Ground-state bootstrap of a soft mode with three components

On the whole of ℝ³, with ħ = 1, H = ½(p_x² + p_y² + p_z²) + V and
  V = −0.5(x² + y² + z²) + 0.5(x² + y² + z²)² + 3(x²y² + x²z² + y²z²) + 2xy.
Bound the ground energy E₀ on both sides.

Bounds, including derived ones, are rounded outwards (lower ones down, upper ones up). Widths and growth factors come from the printed numbers, and keep two significant digits.

Expanded, V = 0.5x⁴ + 4x²y² + 4x²z² + 0.5y⁴ + 4y²z² + 0.5z⁴ − 0.5x² + 2xy − 0.5y² − 0.5z². The ground state is invariant under z → −z, (x, y) → (−x, −y) and (x, y) → (y, x). The partial derivatives of V are
  V_x = 2x³ + 8xy² + 8xz² − x + 2y
  V_y = 8x²y + 2y³ + 8yz² + 2x − y
  V_z = 8x²z + 8y²z + 2z³ − z
Stationarity, ⟨[H, O]⟩ = 0, gives
  O = xp_x: ⟨p_x²⟩ = 2⟨x⁴⟩ + 8⟨x²y²⟩ + 8⟨x²z²⟩ − ⟨x²⟩ + 2⟨xy⟩
  O = zp_z: ⟨p_z²⟩ = 8⟨x²z²⟩ + 8⟨y²z²⟩ + 2⟨z⁴⟩ − ⟨z²⟩
So E₀ = ⟨ε⟩, with ε = 1.5x⁴ + 12x²y² + 12x²z² + 1.5y⁴ + 12y²z² + 1.5z⁴ − x² + 4xy − y² − z².

Every state has ⟨O†O⟩ ≥ 0, and the ground state also has ⟨O†[H, O]⟩ ≥ 0, as O cannot lower its energy. For O = ∂_x + W, with a polynomial W, these are ⟨P⟩ ≥ 0 and ⟨N⟩ ≥ 0, where
  P = xV_x + W² − W_x, N = ½V_xx − 2WV_x + 0.5|∇W|², and likewise in the other variables.

From below:
  O = ∂_x + 1.2x + 0.4y: P₁ = 2x⁴ + 8x²y² + 8x²z² + 0.44x² + 2.96xy + 0.16y² − 1.2
  O = ∂_y + 0.4x + 1.2y: P₂ = 8x²y² + 2y⁴ + 8y²z² + 0.16x² + 2.96xy + 0.44y² − 1.2
  O = ∂_z + 1.3z: P₃ = 8x²z² + 8y²z² + 2z⁴ + 0.69z² − 1.3
  ε − 0.5P₁ − 0.5P₂ − 0.5P₃ = 0.5x⁴ + 4x²y² + 4x²z² + 0.5y⁴ + 4y²z² + 0.5z⁴ − 1.3x² + 1.04xy − 1.3y² − 1.345z² + 1.85
This equals 0.87 + Σ vᵀGv, where the positive pivots of G's Gaussian elimination show that it is a sum of squares:
  v = (z², y², xy, x², 1), G = [0.5, 0.45, −0.4, 0.45, −0.6725; 0.45, 0.5, 0, 0.49, −0.65; −0.4, 0, 3.02, 0, 0.52; 0.45, 0.49, 0, 0.5, −0.65; −0.6725, −0.65, 0.52, −0.65, 0.98], pivots ≈ 0.50, 0.095, 1.3, 0.018, 0.033
  v = (yz, xz), G = [3.1, 0.4; 0.4, 3.1], pivots ≈ 3.1, 3.0
Hence E₀ ≥ 0.87.

From above:
  O = ∂_x + 3.6x + 0.2y: N₄ = −14.4x⁴ − 0.8x³y − 57.6x²y² − 57.6x²z² − 3.2xy³ − 3.2xyz² + 10.2x² − 14xy + 3.2y² + 4z² + 6
  O = ∂_y + 0.2x + 3.6y: N₅ = −3.2x³y − 57.6x²y² − 0.8xy³ − 3.2xyz² − 14.4y⁴ − 57.6y²z² + 3.2x² − 14xy + 10.2y² + 4z² + 6
  O = ∂_z + 3.6z: N₆ = −57.6x²z² − 57.6y²z² − 14.4z⁴ + 4x² + 4y² + 10.2z² + 5.98
  −ε − 0.13N₄ − 0.13N₅ − 0.13N₆ = 0.372x⁴ + 0.52x³y + 2.976x²y² + 2.976x²z² + 0.52xy³ + 0.832xyz² + 0.372y⁴ + 2.976y²z² + 0.372z⁴ − 1.262x² − 0.36xy − 1.262y² − 1.366z² − 2.3374
This equals −3.65 + Σ vᵀGv:
  v = (z², y², xy, x², 1), G = [0.372, 0.338, 0.096, 0.338, −0.683; 0.338, 0.372, 0.26, 0.33, −0.631; 0.096, 0.26, 2.316, 0.26, −0.18; 0.338, 0.33, 0.26, 0.372, −0.631; −0.683, −0.631, −0.18, −0.631, 1.3126], pivots ≈ 0.37, 0.065, 1.8, 0.050, 0.055
  v = (yz, xz), G = [2.3, 0.32; 0.32, 2.3], pivots ≈ 2.3, 2.3
Hence E₀ ≤ 3.65.

Give weight 1 to x, y and z and weight 2 to each momentum. Both conditions, for all O up to a total weight, and stationarity, for products of two such O, form a semidefinite program in the moments. Its least and greatest ⟨H⟩ bound E₀, and its duals are checked exactly. The width between the bounds is relative to the zero-point energy, E₀ − min V ≈ 2.49.

constraints | free moments | lower | upper | width | seconds
⟨V⟩ with position moments only | 9 | −0.4501 | none | — | 0.05
weight 2, without ⟨O†[H, O]⟩ ≥ 0 | 9 | 0.92 | none | — | 0.06
weight 2 (13 operators) | 9 | 0.92 | 3.48 | 1.0 | 0.09
weight 3 (32 operators) | 22 | 2.025 | 2.21 | 0.074 | 0.2
weight 4 (71 operators) | 43 | 2.04024 | 2.0448 | 0.0018 | 0.6
weight 5 (140 operators) | 81 | 2.0404455 | 2.040468 | 9.0×10⁻⁶ | 2
weight 6 (259 operators) | 137 | 2.04044737 | 2.04044755 | 7.2×10⁻⁸ | 18

Trial states give E₀ ≤ 2.15 (Hartree product) and E₀ ≤ 2.04044741 (24 oscillator states a variable). The bootstrap's upper bound passes the first at weight 4.

With constraints left out at weight 4, each bound's distance from the opposite end of the best interval, [2.04044737, 2.04044741], grows by the factor in brackets:

restriction | lower | upper
no product of two momenta | 2.0387 (×8.4) | 2.0457 (×1.2)
no O above weight 2 mixes variables | 1.33 (×3400) | 3.21 (×270)
no O above weight 2 mixes three variables | 2.04017 (×1.3) | 2.056 (×3.6)
no O of weight 4 acts on x or y | 2.027 (×65) | 2.20 (×37)
no O of weight 4 acts on z | 2.0349 (×27) | 2.15 (×25)

The same constraints bound other means. The further columns are uncertified.

mean of | certified at weight 4 | a loose optimum at weight 2, without ⟨O†[H, O]⟩ ≥ 0 | Hartree product state
x² | [0.2654, 0.2680] | 0.46 | 0.24
z² | [0.2494, 0.2518] | 0.38 | 0.24
xy | [−0.0524, −0.0499] | −0.14 | 0 within 10⁻⁴
y²z² | [0.05673, 0.05725] | 0 within 10⁻⁴ | 0.059
x⁴ | [0.2047, 0.2082] | 0.56 | 0.17
p_x² | [1.0091, 1.0119] | 0.60 | 1.03

The covariance of x and y is in [−0.0524, −0.0499], so they are anticorrelated. O = x − y − 0.03x³ + 0.16x²y − 0.16xy² − 0.13xz² + 0.03y³ + 0.13yz² has zero mean, ⟨O[H, O]⟩ ≤ 0.8029 and ⟨O²⟩ ≥ 0.5146, so E₁ − E₀ ≤ 1.561 (diagonalization gives 1.533). The variance of x is at least 0.265, so the dipole sum rule makes its polarizability at least 4 × 0.265² ≥ 0.280.